23 spin-polarized electrons in a two-dimensional parabolic dot

N = 23 spin-polarized electrons have H = Σ½(pᵢ² + rᵢ²) + ΣV(rᵢⱼ) on ℝ², in oscillator units, with V = 0.5/r for each of 253 pair distances r. The ratio of the oscillator length to the effective Bohr radius is thus 0.5. E is the ground-state energy.

Bounds are rounded outwards (lower ones down, upper ones up), and the constants in the Onsager bound in the safe direction. Gaps come from the printed numbers.

Filling shells gives 1 × 1 + 2 × 2 + 3 × 3 + 4 × 4 + 5 × 5 + 6 × 6 + 2 × 7 = 105 for V = 0, of which 104 is internal. Keeping fractions x of the internal kinetic energy and y of the trap leaves 104√(xy).

Tangent: convexity in r² gives 1/r ≥ 3/(2 × 3.35) − r²/(2 × 3.35³). Over 253 pairs that uses 23 × 0.5/3.35³ = 0.30589 of the trap, so E ≥ 1 + 104√0.69411 + 189.75/3.35, at least 144.28.

Pairs: give them 0.02 of the kinetic energy and 0.32 of the trap, as 0.04p²/23 + 0.32r²/46 + 0.5/r each. Its levels are certified to be at least 0.2334 in odd states. So E ≥ 1 + 104√(0.98 × 0.68) + 253 × 0.2334 ≥ 144.94. Giving them everything, as Hall and Post do, yields 108.47.

Onsager: centre a countercharge 23 on the centre of mass, ρ = 0, with surface density ∝ √(4.3² − ρ²). In the plane its potential is at least 17.25π(1 − ρ²/36.98)/4.3, and its self-energy is 158.7π/4.3. Spreading each electron on a sphere of radius 4.3/√69 costs at most √69/4.3. As field energy is positive, ΣV + 0.34081 × ½Σρᵢ² ≥ 0.5 × (173.920 − 44.431) up to rounding, so E ≥ 1 + 104√0.65919 + 64.744, at least 150.18.

From above, average the C(7, 2) determinants of least quanta at internal frequency Ω. By relative quanta q, with 1/r in units of √(πΩ/2):
q | pairs | ⟨1/r⟩ | product
1 | 18691/256 | 1/2 | 36.506
3 | 19649/256 | 3/8 | 28.783
5 | 7303/128 | 5/16 | 17.830
7 | 4129/128 | 35/128 | 8.820
9 | 3135/256 | 63/256 | 3.014
11 | 429/256 | 231/1024 | 0.378
The sum is 95.331, so the energy is 1 + 52(Ω + 1/Ω) + 59.740√Ω, and Ω = 0.78 gives E ≤ 160.99.

Relative to the shift 160.99 − 105, the gaps are 30% for the tangent, 29% for pairs and 19% for Onsager, so 150.18 ≤ E ≤ 160.99.

For other N:
N | free | tangent point | tangent bound | radius | Onsager | Ω | upper
11 | 35 | 2.8 | 45.16 | 3.75 | 44.91 | 0.82 | 48.91
22 | 98 | 3.3 | 134.30 | 4.25 | 139.41 | 0.78 | 149.59
24 | 112 | 3.4 | 154.39 | 4.35 | 161.12 | 0.78 | 172.57
46 | 295 | 4.05 | 430.38 | 5.05 | 467.42 | 0.73 | 493.87